A moment hierarchy for spins 1 on a 2×8 grid

All 16 sites have spin s = 1. H = Σ J Sᵢ·Sⱼ over 22 bonds:
J = 1 on the path 1–2–…–8, the path 9–10–…–16, 1–9, 2–10, 3–11, 4–12, 5–13, 6–14, 7–15, 8–16
It has 4.3×10⁷ states and 4 site symmetries. Enclose its ground-state energy E₀.

Bounds are rounded outwards (lower ones down, upper ones up). Gaps and percentages come from the printed bounds.

Luttinger–Tisza. As a matrix, J + diag(μ) ⪰ 0 for μ = 2 on {1,8,9,16} and 3 on {2…7,10…15}. Then H + ½Σ μSᵢ² is a sum of squares, and E₀ ≥ −½Σ μ s(s+1) = −½(4×2×2 + 12×3×2) ≥ −44.000. With s² instead, unentangled states have ⟨H⟩ ≥ −22.000.

Or split H into solvable pieces and their symmetry images, and add up the minima. S(A) sums the spins on the sites A:
  0.5 S₂·S(1,3,10) ≥ −0.5×1×(3 + 1) = −2; likewise S₇·S(6,8,15), S₁₀·S(2,9,11) and S₁₅·S(7,14,16)
  0.5 S₃·S(2,4,11) ≥ −0.5×1×(3 + 1) = −2; likewise S₆·S(5,7,14), S₁₁·S(3,10,12) and S₁₄·S(6,13,15)
  0.5 S₄·S(3,5,12) ≥ −0.5×1×(3 + 1) = −2; likewise S₅·S(4,6,13), S₁₂·S(4,11,13) and S₁₃·S(5,12,14)
  0.5 S₁·S(2,9) ≥ −0.5×1×(2 + 1) = −1.5; likewise S₈·S(7,16), S₉·S(1,10) and S₁₆·S(8,15)
Pairs in several pieces get their full J: 2×0.5 = 1 on 1–2, 1–9, 2–3, 2–10, 3–4, 3–11, 4–5, 4–12 (and pairs equivalent by symmetry). So E₀ ≥ −4×2 − 4×2 − 4×2 − 4×1.5 = −30. Luttinger–Tisza's optimum would make 0.5 S₂·S(1,3,10) ≈ −3.0, below its minimum.

Singlets on 1–9, 2–10, 3–11, 4–12, 5–13, 6–14, 7–15, 8–16 give E₀ ≤ −8×2 = −16.

Matrix-product states of spin 0 keeping 10 and 30 multiplets (0.6 s) certify E₀ ≤ −28.474 and −28.475. From below, minimize ⟨H⟩ over moments that obey ⟨O†O⟩ ≥ 0 for O in a growing span of operators, and two commutator conditions that any ground state meets. Quadratics are Sᵢ·Sⱼ, Sᵢ×Sⱼ and the symmetric traceless tensors SᵢᵃSⱼᵇ (also with i = j). Gaps are relative to the best trial energy, −28.475:
  the identity and the 16 spins, which is Luttinger–Tisza with the best μ (36 moments, <0.1 s): E₀ ≥ −44.000, gap 55%
  + quadratics on the 22 bonds (333 moments, 0.2 s): E₀ ≥ −29.089, gap 2.2%
  + quadratics on 48 pairs within distance 2 (879 moments, 1 s): E₀ ≥ −28.808, gap 1.2%
  + quadratics on all 120 pairs (1920 moments, 9 s): E₀ ≥ −28.683, gap 0.73%
  + ⟨[H, Sᵢ·Sⱼ×Sₖ]⟩ = 0 (1920 moments, 10 s): E₀ ≥ −28.646, gap 0.60%
  + ⟨[O†, [H, O]]⟩ ≥ 0 (1920 moments, 26 s): E₀ ≥ −28.599, gap 0.44%
  + Sᵢ(Sⱼ·Sₖ) and Sᵢ·Sⱼ×Sₖ on connected sites (5157 moments, 98 s): E₀ ≥ −28.502, gap 0.095%
So −1.7814 ≤ E₀/16 ≤ −1.7796. Entanglement gains at least −22 + 28.475 = 6.475, and the enclosure's width, 0.027, is 0.42% of that.

The quadratics gain 15.317 in reaching −28.683. That bound falls to −29.636 (6% of the gain lost) without Sᵢ·Sⱼ, falls to −34.057 (35% of the gain lost) without Sᵢ×Sⱼ and barely changes without the tensors.

Uncertified mean ⟨Sᵢ·Sⱼ⟩ in the last relaxation (trial state in brackets), for 32 of the 120 pairs:
  distance 1: −1.345 (−1.345) on 4 pairs like 1–2, −1.545 (−1.545) on 2 pairs like 1–9, −1.204 (−1.203) on 4 pairs like 2–3, −1.285 (−1.284) on 2 pairs like 2–10, −1.229 (−1.228) on 4 pairs like 3–4, −1.325 (−1.323) on 2 pairs like 3–11, −1.224 (−1.222) on 2 pairs like 4–5
  distance 2: 0.795 (0.796) on 4 pairs like 1–3
  distance 3: −0.654 (−0.658) on 4 pairs like 1–4
  distance 4: 0.522 (0.526) on 4 pairs like 1–5
The pieces' gap of 5.4% arises as the trial state's unrounded correlations give 0.5 S₂·S(1,3,10) ≈ −1.92 against −2, 0.5 S₃·S(2,4,11) ≈ −1.88 against −2, 0.5 S₄·S(3,5,12) ≈ −1.88 against −2 and 0.5 S₁·S(2,9) ≈ −1.44 against −1.5.

With ⟨H⟩ at most the trial energy, quadratics and commutators certify that in any ground state ⟨Sᵢ·Sⱼ⟩, averaged over the 4 pairs like 2–3, is in [−1.282, −1.117], below the unentangled limit −1. Likewise S(S+1) ≤ 0.9, so the total spin is 0. As no loop is frustrated, Lieb–Mattis agrees.